Necessary and sufficient conditions for the well r/(1 + r)⁶ to bind

In the continuum in three dimensions, H = −∇² − g v(r) (ħ = 1, mass ½), with v(r) = r/(1 + r)⁶. For angular momenta ℓ = 0, 1, 2, 4, 6, 7 and 12, bound the coupling at which the first bound state appears.

Bounds and their coefficients are rounded outwards (lower bounds down, sufficient couplings up). The table of lower bounds and the errors come from the printed numbers.

With t = ln r and λ = ℓ + ½, a sector binds exactly when some w(t), which stands for √r times the radial function, has ∫(w′² + λ²w²) dt < g∫q w² dt, where q = r²v. Hölder's inequality and the sharp Sobolev inequality on the line then require g^p I(p) ≥ C(2λ)^(2p−1), with I(p) = ∫q^p dt and C = p^p Γ(p)²/((p − 1)^(p−1) Γ(2p)) (Glaser–Martin–Grosse–Thirring). p = 1 is Bargmann's condition. Below, y = 1 + r.

I(1) = ∫₁^∞ [1/y⁴ − 2/y⁵ + 1/y⁶] dy = 1/3 − 1/2 + 1/5 = 1/30 ≈ 0.0333333, so g ≥ 60λ
I(5/4) = ∫ r^(11/4)/(1 + r)^(15/2) dr ≈ 0.0104544, so g ≥ 99.065λ^(6/5)
I(3/2) = ∫ r^(7/2)/(1 + r)⁹ dr = 35π/32768 ≈ 0.00335558, so g ≥ 113.93λ^(4/3)
I(2) = ∫₁^∞ [1/y⁷ − 5/y⁸ + 10/y⁹ − 10/y¹⁰ + 5/y¹¹ − 1/y¹²] dy = 1/6 − 5/7 + 5/4 − 10/9 + 1/2 − 1/11 = 1/2772 ≈ 0.000360750, so g ≥ 121.58λ^(3/2)
I(3) = ∫₁^∞ [1/y¹⁰ − 8/y¹¹ + 28/y¹² − 56/y¹³ + 70/y¹⁴ − 56/y¹⁵ + 28/y¹⁶ − 8/y¹⁷ + 1/y¹⁸] dy = 1/9 − 4/5 + 28/11 − 14/3 + 70/13 − 4 + 28/15 − 1/2 + 1/17 = 1/218790 ≈ 4.57059×10⁻⁶, so g ≥ 116.35λ^(5/3)
I(4) = ∫₁^∞ [1/y¹³ − 11/y¹⁴ + 55/y¹⁵ − 165/y¹⁶ + 330/y¹⁷ − 462/y¹⁸ + 462/y¹⁹ − 330/y²⁰ + 165/y²¹ − 55/y²² + 11/y²³ − 1/y²⁴] dy = 1/12 − 11/13 + 55/14 − 11 + 165/8 − 462/17 + 77/3 − 330/19 + 33/4 − 55/21 + 1/2 − 1/23 = 1/16224936 ≈ 6.16335×10⁻⁸, so g ≥ 108.90λ^(7/4)
I(6) = 1/81676217700 ≈ 1.22435×10⁻¹¹, so g ≥ 98.276λ^(11/6)
p → ∞ is Hardy's bound. q peaks at r ≈ 1.00, where dq/dr = −3r²(r − 1)/(1 + r)⁷ vanishes, and q ≤ 0.015625 gives g ≥ 64λ².

The resulting lower bounds on g are:
ℓ | p = 1 | 5/4 | 3/2 | 2 | 3 | 4 | 6 | ∞
0 | 30.0 | 43.1 | 45.213 | 42.9 | 36.6 | 32.3 | 27.5 | 16.0
1 | 90.0 | 161 | 195 | 223.3 | 228.6 | 221.4 | 206 | 144
2 | 150 | 297 | 386 | 480 | 535.7 | 541.28 | 527 | 400
4 | 270 | 602 | 846 | 1160 | 1427 | 1514 | 1548.8 | 1296
6 | 390 | 936 | 1382 | 2014 | 2634 | 2881 | 3039 | 2704
7 | 450 | 1111 | 1672 | 2497 | 3343 | 3701 | 3951 | 3600
12 | 750 | 2052 | 3305 | 5373 | 7833 | 9049 | 10079 | 10000

Martin's s-wave condition is g² ∫v dr ∫r²v dr ≥ 1. Here ∫v dr = 1/4 − 1/5 = 1/20 = 0.05 and ∫r²v dr = 1/2 − 1 + 3/4 − 1/5 = 1/20 = 0.05, so g ≥ 19.9.

Any trial w gives a sufficient coupling, the left side's integral over the right's. Calogero's has a kink at r = R, and the Sobolev optimizers are smooth.
ℓ = 0: √min(r/R, R/r) with R = 1 gives 1/0.018750, or 53.4. √sech(ln r) gives (3π/8)/0.0260324, or 45.256.
ℓ = 1: min(r/R, R/r)^(3/2) with R = 1 gives 3/0.0092110, or 326. sech²(3 ln(r)/4) gives (24/5)/0.0208124, or 230.64.
ℓ = 2: min(r/R, R/r)^(5/2) with R = 1 gives 5/0.0059316, or 843. sech³(5 ln(r)/6) gives (64/7)/0.0168701, or 541.96.
ℓ = 4: min(r/R, R/r)^(9/2) with R = 1 gives 9/0.0034115, or 2639. sech⁵(9 ln(r)/10) gives (1536/77)/0.01287878, or 1548.909.
ℓ = 6: min(r/R, R/r)^(13/2) with R = 1 gives 13/0.0023831, or 5456. sech⁸(13 ln(r)/16) gives (32768/935)/0.0114197, or 3069.0.
ℓ = 7: min(r/R, R/r)^(15/2) with R = 1 gives 15/0.0020697, or 7248. sech⁸(15 ln(r)/16) gives (98304/2431)/0.01005903, or 4020.04.
ℓ = 12: min(r/R, R/r)^(25/2) with R = 1.1 gives 25/0.00123861, or 20184. sech⁸(25 ln(r)/16) gives (163840/2431)/0.00623946, or 10802.

A validated node count gives the true thresholds, and relative errors are measured from the middle of its interval. The table has them for the better upper bound and for the best finite p above. Its last columns share out the latter's loss, unless that is negligible, between the two inequalities, in the true state (uncertified).
ℓ | between | upper bound's error | p | its error | Hölder's share | Sobolev's
0 | 45.2442 and 45.2443 | 0.026% | 3/2 | 0.069% | 75% | 25%
1 | 229.815 and 229.816 | 0.36% | 3 | 0.53% | 60% | 40%
2 | 541.676 and 541.677 | 0.052% | 4 | 0.073% | 60% | 40%
4 | 1548.8850 and 1548.8851 | 0.0015% | 6 | 0.0055% | – | –
6 | 3067.88 and 3067.89 | 0.036% | 6 | 0.94% | 52% | 48%
7 | 4019.362 and 4019.363 | 0.017% | 6 | 1.7% | 52% | 48%
12 | 10696.6 and 10696.7 | 0.98% | 6 | 5.8% | 52% | 48%

Where the rounded working above lands on a short decimal, the bound is taken one unit further out, to allow for the digits not shown.